Consistent marginals for a spin-½ chain with XYY, YYX, YZY and Z terms

Each site n ∈ ℤ has a spin ½, with Pauli matrices Xₙ, Yₙ, Zₙ, and

H = Σₙ [XₙYₙ₊₁Yₙ₊₂ + YₙYₙ₊₁Xₙ₊₂ + 0.5 (YₙZₙ₊₁Yₙ₊₂ + Zₙ)].

Bound the ground-state energy per site, e, by requiring a cluster's density matrix to look translation invariant.

Gaps and percentages come from the printed, rounded numbers, unless stated otherwise.

On sites 1, 2, 3, sharing each term equally among its copies gives

K = X₁Y₂Y₃ + Y₁Y₂X₃ + (1/2) Y₁Z₂Y₃ + (1/6) (Z₁ + Z₂ + Z₃),

whose translates add up to H. The lowest of the 8 levels of K is −2.5296. The lowest is a root of 9λ⁴ − 79λ² + 137. So e ≥ −2.530 (bounds are verified and rounded outwards). Averaged over translations, the true state has the same reduced density matrix (marginal) on sites 1, 2 and on 2, 3, and minimizing ⟨K⟩ under that condition raises the bound to −2.120. To see what matters, each row below requires one more operator to have the same mean on all its copies in the cluster. Each was picked for its gain and simplicity, from up to 13 tried at that step.

operator | copies' means in the previous optimal density matrix | e ≥ | part of the full gain so far
ZₙXₙ₊₁ | −1.00, 0.00 | −2.177 | 86%
XₙZₙ₊₁ | 0.02, −0.47 | −2.125 | 99%

The multipliers of these conditions add terms that cancel between translates. Rounded, they give the certificate

K′ = X₁Y₂Y₃ + Y₁Y₂X₃ + 0.5 Y₁Z₂Y₃ + 0.15 Z₁ + 0.2 Z₂ + 0.15 Z₃ − 0.25 Z₁X₂ + 0.25 Z₂X₃ + 0.25 X₁Z₂ − 0.25 X₂Z₃.

The lowest of the 8 levels of K′ is −2.1453. So e ≥ −2.146. The last row's −2.125 uses the multipliers before rounding, and the full −2.120 uses all the conditions, in separate certificates.

On sites 1…4, equal shares give −1.782, and equal marginals on 1, 2, 3 and on 2, 3, 4 give −1.582.

operator | copies' means in the previous optimal density matrix | e ≥ | part of the full gain so far | lost if only this row is dropped (from unrounded values)
ZₙXₙ₊₁ | −0.59, −0.59, 0.07 | −1.692 | 45% | 11%
Zₙ | −0.59, −0.29, −0.26, −0.56 | −1.621 | 81% | 15%
ZₙZₙ₊₁ | 0.35, 0.58, 0.30 | −1.604 | 89% | 14%
XₙZₙ₊₁ | −0.07, −0.40, −0.35 | −1.582 | 100% | 11%

Rounded, the multipliers of these conditions give

K″ = 0.5 X₁Y₂Y₃ + 0.5 X₂Y₃Y₄ + 0.5 Y₁Y₂X₃ + 0.5 Y₂Y₃X₄ + 0.25 Y₁Z₂Y₃ + 0.25 Y₂Z₃Y₄ + 0.25 Z₂ + 0.25 Z₃ − 0.15 Z₂X₃ + 0.15 Z₃X₄ − 0.1 Z₁Z₂ + 0.2 Z₂Z₃ − 0.1 Z₃Z₄ + 0.15 X₁Z₂ − 0.15 X₂Z₃.

The lowest of the 16 levels of K″ is −1.59001. So e ≥ −1.591. The last row's −1.582 uses the multipliers before rounding, in a separate certificate.

Matrix-product states of bond dimension χ give e ≤ −1.124 (χ = 2), −1.238 (χ = 4), −1.251 (χ = 8) and −1.253 (χ = 16 to 32). The best product state found has −0.913, so the correlation energy is about 0.340. The table's three lower bounds impose no condition, equal means for the terms of H, and equal marginals. The gap from the third to −1.253 is given relative to the correlation energy.

cluster | states | no condition | terms of H | marginals | gap | time
1, 2, 3 | 8 | −2.530 | −2.529 | −2.120 | 255% | 0.02 s
1…4 | 16 | −1.782 | −1.733 | −1.582 | 97% | 0.3 s
1…5 | 32 | −1.515 | −1.431 | −1.347 | 28% | 0.03 s
1…6 | 64 | −1.519 | −1.380 | −1.347 | 28% | 0.1 s
1…7 | 128 | −1.460 | −1.342 | −1.309 | 16% | 2 s

Hence −1.309 ≤ e ≤ −1.253. The lower bound comes from the marginals on sites 1…7, by a separate certificate that is not printed. On sites 1…7, operators outside H close 37% of the gap left at −1.342.

uncertified mean | optimum on 3 spins | on 7 | trial state
XₙYₙ₊₁Yₙ₊₂ | −0.945 | −0.473 | −0.435
YₙYₙ₊₁Xₙ₊₂ | −0.945 | −0.473 | −0.435
YₙZₙ₊₁Yₙ₊₂ | −0.229 | −0.332 | −0.304
Zₙ | −0.229 | −0.392 | −0.462
ZₙXₙ₊₁ | −0.229 | −0.251 | −0.237
XₙZₙ₊₁ | −0.229 | −0.251 | −0.237

The optimum has entropy under 0.01 bits on sites 1, 2, 3 but 0.96 on 1, 2, a drop that no translation-invariant state can have. On 1…7 the drop is 0.89 bits.

With coefficient g on O = Zₙ, equal marginals within sites 1…6 and freshly optimized trial states with χ ≤ 16 give:

g | e ≥ | e ≤ | product state | gap | ⟨O⟩ at the optimum | in the trial state
0.25 | −1.281 | −1.163 | −0.841 | 37% | −0.179 | −0.122
0.5 | −1.347 | −1.253 | −0.913 | 28% | −0.351 | −0.463
0.75 | −1.454 | −1.384 | −1.010 | 19% | −0.499 | −0.584
1 | −1.594 | −1.542 | −1.132 | 13% | −0.612 | −0.675
1.5 | −1.941 | −1.913 | −1.500 | 6.8% | −0.763 | −0.795